An electron and two charges in a hard ellipse

Let r₁ and r₂ be the distances from z = −0.5 and z = 0.5 on the axis. An electron is kept to r₁ + r₂ < 2, with ψ = 0 on the boundary and H = −½∇² − 1/r₁ − 1/r₂, in effective atomic units. Enclose E, the lowest level that is even in y, in the continuum (y, z) plane.

Bounds are rounded outwards (lower ones down, upper ones up), as are the least and greatest ratios before they are added. Gaps come from the printed numbers.

Removing the wall and merging the charges gives E ≥ −8.

With ξ, η = (r₁ ± r₂) and ψ = f(ξ)g(η), 2r₁r₂(H − ε)ψ/ψ = α(ξ) + β(η), where
  αf = (1 − ξ²)f″ − ξf′ − (½εξ² + 2ξ)f,
  βg = (η² − 1)g″ + ηg′ + ½εη²g.
For positive f and g that vanish at the wall, min α + min β ≥ 0 proves E ≥ ε, and max α + max β ≤ 0 proves E ≤ ε, since (H − ε)ψ/ψ then has one sign (Barta). Put ξ = 1 + t in f and η = 1 − 2t in g, with derivatives in t from now on. When a quotient's numerator and denominator are expanded in t^j(1 − t)^(n − j), it is a weighted mean of the ratios of their coefficients.

At ε = −2.4:
  αf = −(2t + t²)f″ − (1 + t)f′ − (0.8 − 0.4t − 1.2t²)f, and a finite α needs f″(1) = −(2/3)f′(1),
  f = (1 − t)(37 − 19t + 7t² − t³) = 37 − 56t + 26t² − 8t³ + t⁴,
  α = (26.4 − 14t + 3.2t² − 3.2t³ + 8t⁴ − 1.2t⁵)/(37 − 19t + 7t² − t³),
  with ratios 26.4/37 ≈ 0.7135, 118/166 ≈ 0.7108, 211.2/301 ≈ 0.7017, 186.4/276 ≈ 0.6754, 87.2/128 ≈ 0.6813, 19.2/24 ≈ 0.8000.
  βg = −(t − t²)g″ − (0.5 − t)g′ − (1.2 − 4.8t + 4.8t²)g,
  g = 9 − 10t + 13t² − 6t³ + 3t⁴,
  β = (−5.8 + 6.2t − 9.8t² + 21.6t³ − 46.8t⁴ + 43.2t⁵ − 14.4t⁶)/(9 − 10t + 13t² − 6t³ + 3t⁴),
  with ratios −5.8/9 ≈ −0.6444, −28.6/44 ≈ −0.6500, −65.8/98 ≈ −0.6714, −71.6/126 ≈ −0.5683, −65.8/98 ≈ −0.6714, −28.6/44 ≈ −0.6500, −5.8/9 ≈ −0.6444.
Since 0.675 − 0.672 > 0, E ≥ −2.4.

At ε = −2:
  αf = −(2t + t²)f″ − (1 + t)f′ − (1 − t²)f,
  f = (1 − t)(63 − 29t + 9t² − t³) = 63 − 92t + 38t² − 10t³ + t⁴,
  α = (29 − 15t + 8t² − 12t³ + 9t⁴ − t⁵)/(63 − 29t + 9t² − t³),
  with ratios 29/63 ≈ 0.460, 130/286 ≈ 0.455, 238/523 ≈ 0.455, 212/482 ≈ 0.440, 94/224 ≈ 0.420, 18/42 ≈ 0.429.
  βg = −(t − t²)g″ − (0.5 − t)g′ − (1 − 4t + 4t²)g,
  g = 4 − 4t + 5t² − 2t³ + t⁴,
  β = (−2 + t − 2t² + 6t³ − 13t⁴ + 12t⁵ − 4t⁶)/(4 − 4t + 5t² − 2t³ + t⁴),
  with ratios −2/4 ≈ −0.500, −11/20 ≈ −0.550, −27/45 ≈ −0.600, −32/58 ≈ −0.552, −27/45 ≈ −0.600, −11/20 ≈ −0.550, −2/4 ≈ −0.500.
Since 0.47 − 0.50 < 0, E ≤ −2.

Polynomials fitted to flatten α and β do better, and are checked exactly. Numerical solutions guide the fits and each ε. The ranges are taken at ε ≈ E, and gaps are relative to the free level's binding 2 for charge 1.
degree | range of α | range of β | lower | upper | relative gap | seconds
2 | 3.1 | 0.077 | −5 | 7 | 6.0 | 0.2
3 | 0.23 | 0.077 | −3.3 | −1.7 | 0.80 | 0.2
4 | 0.011 | 0.0013 | −2.231 | −2.192 | 0.020 | 0.2
6 | 2.6e-4 | 1.0e-5 | −2.21033 | −2.20953 | 4.0e-4 | 0.1
8 | 3.5e-6 | 4.3e-8 | −2.209940 | −2.209928 | 6.0e-6 | 0.1
11 | 3.5e-9 | 1.2e-10 | −2.209933985 | −2.209933974 | 5.5e-9 | 0.2
α and β approach the separation constants 0.5903 and −0.5903 (uncertified).

Scaling the wall and both foci together:
focus's z | lower | upper
0.35 | −0.7723 | −0.7722
0.45 | −1.9514 | −1.9513
0.5 | −2.2100 | −2.2099
0.7 | −2.5262 | −2.5261